Searching for the best lower bound from a fixed number of operators: 8 electrons in 6 orbitals of N-methylacetamide with its N–H9 bond stretched to 1.75 Å

N-methylacetamide (C₃H₇NO, SMILES CNC(C)=O, with its heavy atoms numbered from the left), with its N–H9 bond stretched from 1.01 to 1.75 Å. Its heavy atoms lie in the xy plane. Bond lengths in Å: C1–H7 1.09. We keep 8 electrons in 6 atom-centred combinations of RHF/6-31G orbitals, and freeze the other 32. They are 1 = sp(C1→H7), 2 = s(H7), 3 = p(O), 4 = pz(N), 5 = sp(N→H9), 6 = s(H9).

Let a_p and b_p remove an up and a down electron from orbital p, and E_pq = a_p†a_q + b_p†b_q. Then H = Σ h_pq E_pq + ½ Σ (pq|rs) (E_pq E_rs − δ_qr E_ps) is defined by these rounded integrals, with h_pq = h_qp and (pq|rs) = (qp|rs) = (rs|pq). Any others are set to zero. That can drop small repulsion integrals. With that and the rounding, this H is only a model of the active space. Energies are in millihartree.
h11 = −2497, h22 = −2171, h33 = −2511, h44 = −2968, h55 = −3124, h66 = −2002, h12 = −428, h15 = 100, h16 = −2, h23 = 34, h25 = 6, h26 = −12, h35 = −24, h36 = −8, h56 = −94
(11|11) = 791, (11|22) = 493, (11|33) = 204, (11|44) = 302, (11|55) = 301, (11|66) = 183, (22|22) = 832, (22|33) = 238, (22|44) = 233, (22|55) = 224, (22|66) = 142, (33|33) = 741, (33|44) = 247, (33|55) = 222, (33|66) = 142, (44|44) = 604, (44|55) = 595, (44|66) = 276, (55|55) = 782, (55|66) = 353, (66|66) = 674
(12|12) = 14, (15|15) = 3, (45|45) = 46, (46|46) = 2, (56|56) = 9
(11|12) = 3, (11|16) = 7, (11|25) = −5, (11|26) = −2, (11|36) = 2, (11|56) = −4, (22|12) = 28, (22|15) = −2, (22|16) = 4, (22|23) = 5, (22|25) = −6, (22|26) = −5, (22|35) = 2, (22|56) = −3, (33|12) = 4, (33|13) = −6, (33|15) = −3, (33|23) = 9, (33|25) = −3, (33|36) = 2, (33|56) = −4, (44|12) = −3, (44|13) = −2, (44|15) = 2, (44|16) = −3, (44|26) = 2, (44|35) = −5, (44|36) = 4, (44|56) = −16, (55|12) = −5, (55|15) = 9, (55|16) = −4, (55|26) = 2, (55|35) = −10, (55|36) = 3, (55|56) = −15, (66|12) = −4, (66|16) = −3, (66|25) = 3, (66|26) = −4, (66|35) = −4, (66|56) = −6
(45|46) = 2

E₀ is the lowest energy of this finite-basis H for 8 electrons with total spin 0. ⟨H⟩ is linear in the moments γ_pq = ⟨E_pq⟩ and Γ(pq|rs) = ⟨E_pq E_rs⟩ − δ_qr γ_ps, the spin-free one- and two-electron reduced density matrices (RDMs). As H is real, we can take the state to be real, with γ_pq = γ_qp and Γ(pq|rs) = Γ(rs|pq) = Γ(qp|sr). Minimizing ⟨H⟩ over all values of the moments that meet a chosen set of necessary conditions is a semidefinite program, and gives a lower bound (the variational 2-RDM method, or bootstrap).

Our operators are the excitations E_pq, the triplet excitations M_pq = √6 b_p†a_q, the singlet pairs S_pq = b_q a_p + b_p a_q, the triplet pairs T_pq = √6 a_q a_p, the hole pairs S† and T†, and c_p = √2 a_p and c†. The square roots only clear fractions. Averaging a state over all directions of its spin leaves γ and Γ unchanged, so we always do so, for trial states too. Then γ and Γ determine the averages of our operators' products. Normal ordering gives
⟨E_pq†E_rs⟩ = δ_pr γ_qs + Γ(qp|rs)
⟨M_pq†M_rs⟩ = 3δ_pr γ_qs − Γ(qp|rs) − 2Γ(qs|rp)
⟨S_pq†S_rs⟩ = Γ(pr|qs) + Γ(ps|qr)
⟨T_pq†T_rs⟩ = Γ(pr|qs) − Γ(ps|qr)
For holes, add 2δ_pq w_rs + 2δ_rs w_pq − δ_ps w_rq − δ_rq w_ps to each Γ(pq|rs), where w = δ − γ.

The N-representability conditions that we impose are:
- Sum rules, two for the number of electrons and one for the total spin: Σ γ_pp = 8, Σ_r Γ(pq|rr) = 7γ_pq and Σ_r Γ(pr|rq) = −2γ_pq.
- Box bounds: 0 ≤ γ_pp ≤ 2, 0 ≤ Γ(pp|qq) ≤ 4, and any other γ is within ±1 and Γ within ±2.
- ⟨A†A⟩ ≥ 0 for each single operator A above.
- The square O†O has ⟨O†O⟩ ≥ 0 for every real combination O of the operators in a chosen basis, so that their moment matrix ⟨A†B⟩ is positive semidefinite. It has a block for each type of operator, and the constant 1 counts as type E. Complete blocks give the P (S, T), Q (S†, T†) and G (E, M) conditions.

This H is small enough to diagonalize, so we do that first. To make a trial state, we take the main kets of the exact lowest state, and optimize and round their amplitudes. This trial state, which we don't normalize, gives an upper bound. In its kets, pq creates the singlet pair a_p†b_q† + a_q†b_p†, and pp creates a_p†b_p†.
ψ = 100|11 33 44 56⟩ + 98|12 33 44 56⟩ + 71|12 33 44 55⟩ + 70|11 33 44 55⟩ + 67|22 33 44 56⟩ + 50|22 33 44 55⟩ + 47|11 33 44 66⟩ + 45|12 33 44 66⟩ + 29|22 33 44 66⟩ + 18|16 33 44 55⟩ + 17|26 33 44 55⟩ + 10|11 26 33 44⟩ − 10|11 36 44 55⟩ − 10|12 36 44 55⟩ − 10|15 33 44 66⟩ − 10|25 33 44 66⟩ + 9|11 25 33 44⟩ − 7|15 22 33 44⟩ − 7|16 22 33 44⟩ − 7|22 36 44 55⟩ − 6|11 23 44 56⟩ + 6|11 35 44 66⟩ + 6|12 35 44 66⟩ + 5|13 22 44 56⟩ − 4|11 23 44 55⟩ + 4|13 22 44 55⟩ + 4|22 35 44 66⟩ − 3|15 26 33 44⟩ − 2|11 23 44 66⟩
Its energy is U ≈ −13241.495, and its correlation energy, counted from the determinant of its most occupied natural orbitals, is 62. The orbitals hold 1.15, 0.84, 1.99, 2.00, 1.12 and 0.90 electrons. By the gap we mean U minus the lower bound, and by a gain or loss a rise or fall of the lower bound. We also solve with complete blocks beforehand, and use that bound and E₀ to judge our progress and decide when to stop.

We start with the operators that act only within orbitals {1, 2, 5, 6} or {3, 4}:
Complete blocks: c, c†
Block E: all but E13, E14, E23, E24, E31, E32, E35, E36, E41, E42, E45, E46, E53, E54, E63 and E64
Block M: all but M13, M14, M23, M24, M31, M32, M35, M36, M41, M42, M45, M46, M53, M54, M63 and M64
Block S: all but S13, S14, S23, S24, S35, S36, S45 and S46
Block S†: all but S13†, S14†, S23†, S24†, S35†, S36†, S45† and S46†
Block T: T12, T15, T16, T25, T26, T34, T56
Block T†: T12†, T15†, T16†, T25†, T26†, T34†, T56†
The bound is then −13440.0.

We may add 9 operators, and want the smallest gap. We first choose them greedily. At each step we look for single operators or small groups that would rule out the current minimizer, and shortlist them, mainly by cheap estimates that use ψ. We try each candidate by solving again, and keep the one that raises the bound most per operator. Those that we show or work through are picked afterwards: the winner, and a sample that favours large gains and violations. Choices are made before rounding, and ties or very near ties are broken arbitrarily. Gains, losses and computed bounds follow from the rounded gaps, so a very small gain or loss shows as zero. Moments, matrix entries, weights and other diagnostics are each rounded from unrounded values, so they can disagree in the last digits, or show as zero when small. Numbers are computed in floating point unless they are called proved. Proved bounds are rounded outwards, and the windows between them come from the printed numbers, as do percentages. By the minimizer we mean the optimal moments, taken near their analytic centre if they aren't unique.

In tables, O combines the new operators, and perhaps some already in the basis, so that its square has a negative average at the minimizer.

Steps 1 and 2, showing only what we keep:
step | gap | add | O | ⟨O†O⟩ | in ψ | gain
1 | 198.5 | E35 | E35 + 0.7 E22 − 0.7 E66 | −5.2 | 0.30 | 78.7
2 | 119.8 | M32 | M32 − M33 | −11 | 0.1 | 56.7

The dual solution is a certificate: it writes ⟨H⟩ as the bound plus nonnegative terms, such as weighted squares. A term's slack is its value in ψ, so the slacks add up to the gap and show where the bound, or ψ, falls short. In a tight certificate, an operator's square can therefore have a large weight only if the operator nearly annihilates ψ. A certificate's split into squares isn't unique, so squares that we quote in different places can come from different splits.

Step 3. The gap is 63.1. We try 24 candidates.
Slack in each block or other part of the certificate, leaving out any that rounds to zero: box bounds 54, E 3, M 2, S 1, c 1, c† 2.
Terms with most slack, taking at most one from each block: 12(2 − Γ(13|33)) has 23; 4.0(2 − Γ(36|66)) has 8.
The off-diagonal moments that lower the minimizer's energy most, relative to ψ, are Γ(13|33) = 2 (0.06 in ψ; coefficient −12 in ⟨H⟩, counting every term with this moment), Γ(36|44) = −2 (−0.18 in ψ; coefficient 8 in ⟨H⟩) and Γ(36|55) = −2 (−0.14 in ψ; coefficient 6 in ⟨H⟩).
As a check, we then solve for each operator not yet in block E, with these gains: E13 → 25.8; E14 → 0.0; E23 → 3.9; E24 → 0.0; E31 → 29.5; E32 → 4.9; E36 → 23.3; E41 → 0.0; E42 → 0.0; E45 → 0.0; E46 → 0.0; E53 → 2.3; E54 → 0.0; E63 → 19.8; E64 → 0.0.
And for each not yet in block M: M13 → 22.0; M14 → 3.0; M23 → 4.6; M24 → 0.0; M31 → 22.3; M35 → 4.8; M36 → 14.9; M41 → 3.2; M42 → 0.0; M45 → 0.0; M46 → 3.3; M53 → 4.7; M54 → 0.0; M63 → 7.7; M64 → 2.8.
And for each not yet in block S†: S13† → 22.9; S14† → 0.0; S23† → 4.3; S24† → 0.0; S35† → 3.7; S36† → 9.3; S45† → 0.0; S46† → 0.0.
The best of these is also the best of our candidates. We keep E31, which moves an electron from sp(C1→H7) to p(O). Since E31 puts an electron into the nearly full p(O), it nearly annihilates ψ, and its square averages to only 0.010 there. The new certificate has E31 in the square of E31 + 0.27 E35 − 0.09 E33 − 0.17 + …, with weight 42, and its cross terms with E31 supply −8.0 of the coefficient −12 of Γ(13|33) in ⟨H⟩.

Step 4. The gap is 33.6. We try 24 candidates, and show 12.
Slack by part: box bounds 23.2, E 3.5, M 1.8, S 0.7, S† 0.3, T† 0.1, c 1.7, c† 2.3.
Terms with most slack: 4.0(2 − Γ(36|66)) has 8; 4.0(2 + Γ(36|44)) has 7; 2.0(2 + Γ(23|62)) has 4.1.
(a) The minimizer has Γ(36|66) = 2 (−0.04 in ψ; coefficient 0 in ⟨H⟩), γ66 = 0.91, Γ(33|66) = 1.78, Γ(36|63) = −0.85 and Γ(66|66) = 0.18. For O = M36 + 0.8 M66,
⟨O†O⟩ = [3γ66 − 2Γ(33|66) − Γ(36|63)] + 0.64[3γ66 − 3Γ(66|66)] − 4.8Γ(36|66) = 0.02 + 1.40 − 9.60 = −8.18, against 1.6 in ψ.
Adding M36 would constrain Γ(36|66), Γ(36|44), Γ(23|62) and Γ(36|55), whose box-bound terms have slack 8.2 + 7.3 + 4.1 + 3.7 = 23.3. It gains 18.0.
(b) The minimizer has Γ(23|62) = −2 (0.04 in ψ; coefficient 0 in ⟨H⟩), Γ(22|36) = 1.07 (−0.08 in ψ; coefficient 0 in ⟨H⟩), Γ(22|33) = 1.65, Γ(22|66) = 0.75, Γ(23|32) = −0.83 and Γ(26|62) = −0.33. For O = T26 − 0.8 T23,
⟨O†O⟩ = [Γ(22|66) − Γ(26|62)] + 0.64[Γ(22|33) − Γ(23|32)] − 1.6[Γ(22|36) − Γ(23|62)] = 1.08 + 1.59 − 4.91 = −2.24, against 2.9 in ψ.
Adding T23 would constrain Γ(23|62), whose box-bound term has slack 4.1. It gains 3.3.
(c) The minimizer has γ33 = 1.97 and γ36 = −0.11. For O = S36† − 0.9 S66†,
⟨O†O⟩ = [2 − γ33 − γ66 + Γ(33|66) + Γ(36|63)] + 0.81[4 − 4γ66 + 2Γ(66|66)] − 1.8[2Γ(36|66) − 2γ36] = 0.05 + 0.58 − 7.60 = −6.97, against 0.44 in ψ.
Adding S36† would constrain Γ(36|66), whose box-bound term has slack 8.2. It gains 10.3.
Gains from other candidates: E36 → 23.7; E63 → 19.8; M35 → 5.9; M46 → 3.3; M63 → 8.3; M64 → 2.9; S36 → 7.2; S46† → 0.0; T35 → 2.8.
We keep E36, which moves an electron from s(H9) to p(O). Since E36 puts an electron into the nearly full p(O), it nearly annihilates ψ, and its square averages to only 0.018 there. The new certificate has E36 in the square of E31 − 0.8 E36 + 0.73 E35 − 1.37 + …, with weight 17.

Steps 5 to 7, showing only what we keep:
step | gap | add | O | ⟨O†O⟩ | in ψ | gain
5 | 9.92 | M13 | M44 − 0.4 M33 − 0.3 M13 | −0.24 | 0.19 | 5.25
6 | 4.67 | E53 | E55 − 0.5 E33 − 0.4 E56 − 0.3 E53 + 0.2 E65 | −0.073 | 0.044 | 1.58
7 | 3.09 | E13 | (no short one found with round coefficients and a sizeable violation) | – | – | 0.86

With 7 operators added, the bound is −13243.723 and the gap is 2.228. We stop here, because the gap is already small enough. From now on we allow only 7 operators, instead of 9.

Later choices can make earlier ones redundant, so we next try swaps. We take out each of the added operators in turn, try up to 20 likely others in its place, and list the best of them. For up to seven rounds we make the best swap, unless it gains very little. After the first round, a table may show only the best swap and a random sample of the others.

Swap 1. The gap is 2.228.
Slack by part: E 0.67, M 0.71, S 0.28, S† 0.27, T† 0.01, c† 0.29.
Terms with most slack: the square of c3† − 0.15 c2† + 0.13 c5† − 0.11 c1† + … with weight 209 has 0.29; the square of E22 + 0.9 E11 + 0.22 E33 − 2.07 + … with weight 325 has 0.24.
take out | gap without it | put in | gap then
E13 | 3.09 | S13 | 2.472
E31 | 6.16 | M31 | 2.456
E35 | 7.48 | M35 | 2.347
E36 | 25.85 | E63 | 3.78
E53 | 3.63 | M35 | 2.632
M13 | 3.83 | M23 | 2.253
M32 | 38.3 | E32 | 1.988
Without M32, the minimizer has Γ(23|33) = −2 (−0.05 in ψ; coefficient 18 in ⟨H⟩). For A = E32, B = E33 and C = E44,
⟨A†A⟩ = γ22 + Γ(23|32) = 0.00
⟨A†B⟩ = γ23 + Γ(23|33) = −2.06, ⟨B†B⟩ = γ33 + Γ(33|33) = 3.94
⟨A†C⟩ = Γ(23|44) = 0.62, ⟨B†C⟩ = Γ(33|44) = 3.96, ⟨C†C⟩ = γ44 + Γ(44|44) = 4.00
So O = A + 0.8B − 0.6C has ⟨O†O⟩ = −3.9, against 0.13 in ψ.
We swap M32 for E32.

Swap 2. The gap is 1.988.
take out | gap without it | put in | gap then
E13 | 3.19 | E23 | 2.177
E31 | 4.12 | T23† | 2.394
E32 | 38.3 | M32 | 2.228
E35 | 7.14 | M35 | 2.214
E36 | 29.52 | E63 | 3.65
E53 | 3.27 | S35 | 2.439
M13 | 2.897 | M23 | 2.131
These swaps would gain very little, if anything, so we stop.

A greedy search favours the blocks that it has already opened. So for each block that lacks more than 6 operators at the start, we also try filling it first, and using the others only once it stops gaining. In both stages we undo any last steps that gain little per operator. These are the operators picked, with the gap after each:
Block E first: E35 → 119.8; E32 → 67.1; E31 → 34.9; E36 → 7.10; E23 → 4.40; E53 → 2.716; E13 → 2.259.
Block M first: M32 → 136.2; M35 → 83.6; M31 → 46.4; M36 → 23.66; M13 → 10.91; M45 → 5.38; M23 → 4.41.
Block S first: S23 → 159.1; S13 → 125.9; S35 → 92.8; S36 → 84.5; E35 → 35.0; E36 → 19.16; E31 → 7.01.
Block S† first: S23† → 146.2; S35† → 108.4; S13† → 85.5; S36† → 76.1; E35 → 31.1; E36 → 15.85; E31 → 5.07.
Block T first: we find no operator or small group in it that is worth adding.
Block T† first: we find no operator or small group in it that is worth adding.
We also try a beam search, with a tighter shortlist. It extends each basis by only its most promising candidates, and keeps the best four such bases of each size, counting those with equal gaps as one. It picks these, with the gap after each: E35 → 119.8; S23† → 67.6; E31 → 34.7; E36 → 7.24; S23 → 3.99; E53 → 2.396; E13 → 1.954.

We can also work downwards, by completing blocks and then repeatedly dropping the new operators that the certificate needs least, until few enough are left:
blocks completed | new operators | gap with them all | left after pruning | gap
E | 16 | 1.782 | E13, E23, E31, E32, E35, E36, E53 | 2.259
all | 64 | 1.111 | E13, E23, E53, M23, S13†, S23†, S36† | 10.02
We also try completing block M, block S, block S†, block T or block T†, but even that doesn't beat the greedy choice, so we don't prune them.

The best choice that we kept is E13, E31, E35, E36, E53, S23 and S23†, with a gap of 1.954 against the greedy 2.228. It has 5 operators in common with the greedy choice.

Completing every block, which gives all of P, Q and G, would leave a gap of 1.111. Adding the T1 and T2 conditions as well, ⟨O†O + OO†⟩ ≥ 0 for every cubic O, would leave 0.859.

The sum-of-squares certificate for the conditions that we chose, rounded to rational numbers and verified in exact arithmetic, proves E₀ ≥ −13243.450. These are some of its main squares:
weight | operator | slack
321 | E11 + 0.67 E22 − 0.22 E55 − 1.9 + … | 0.17
191 | E66 + 0.39 E56 + 0.3 E33 − 1.55 + … | 0.20
109 | M11 + 0.51 M21 − 0.41 M12 + 0.4 M33 + … | 0.09
109 | S22 − 0.7 S11 − 0.14 S25 + 0.13 S23 + … | 0.18
82 | M22 + 0.72 M12 − 0.52 M21 + 0.39 M66 + … | 0.12
58 | S12† + 0.61 S11† + 0.59 S22† + 0.05 S26† + … | 0.03
The sum E11 + E22 counts the electrons in sp(C1→H7) and s(H7) together, and that number fluctuates much less than its parts: its variance is 0.026 in ψ, against 0.40 for E11 alone.
The operator M11 + 0.9 M21 puts an electron into the bonding combination of sp(C1→H7) and s(H7), φ1 + 0.9φ2 (where φ_p is orbital p), which already holds 1.96 electrons. So its square averages to only 0.065 in ψ, against 1.7 for M11 alone.
To see why S22 and S11 go together, note that S22|22 33 44 56⟩ = S11|11 33 44 56⟩. These kets have amplitudes 67 and 100 in ψ, so they cancel in S22 − 0.67 S11. Its square averages to 0.024 in ψ, against 0.53 for S22 alone.

With the trial state, we have proved −13243.450 ≤ E₀ ≤ −13241.495, a window of 1.955, or 3.2% of ψ's correlation energy. Our earlier diagonalization gave E₀ ≈ −13242.355, so the lower bound is off by 1.095 and the upper by 0.860.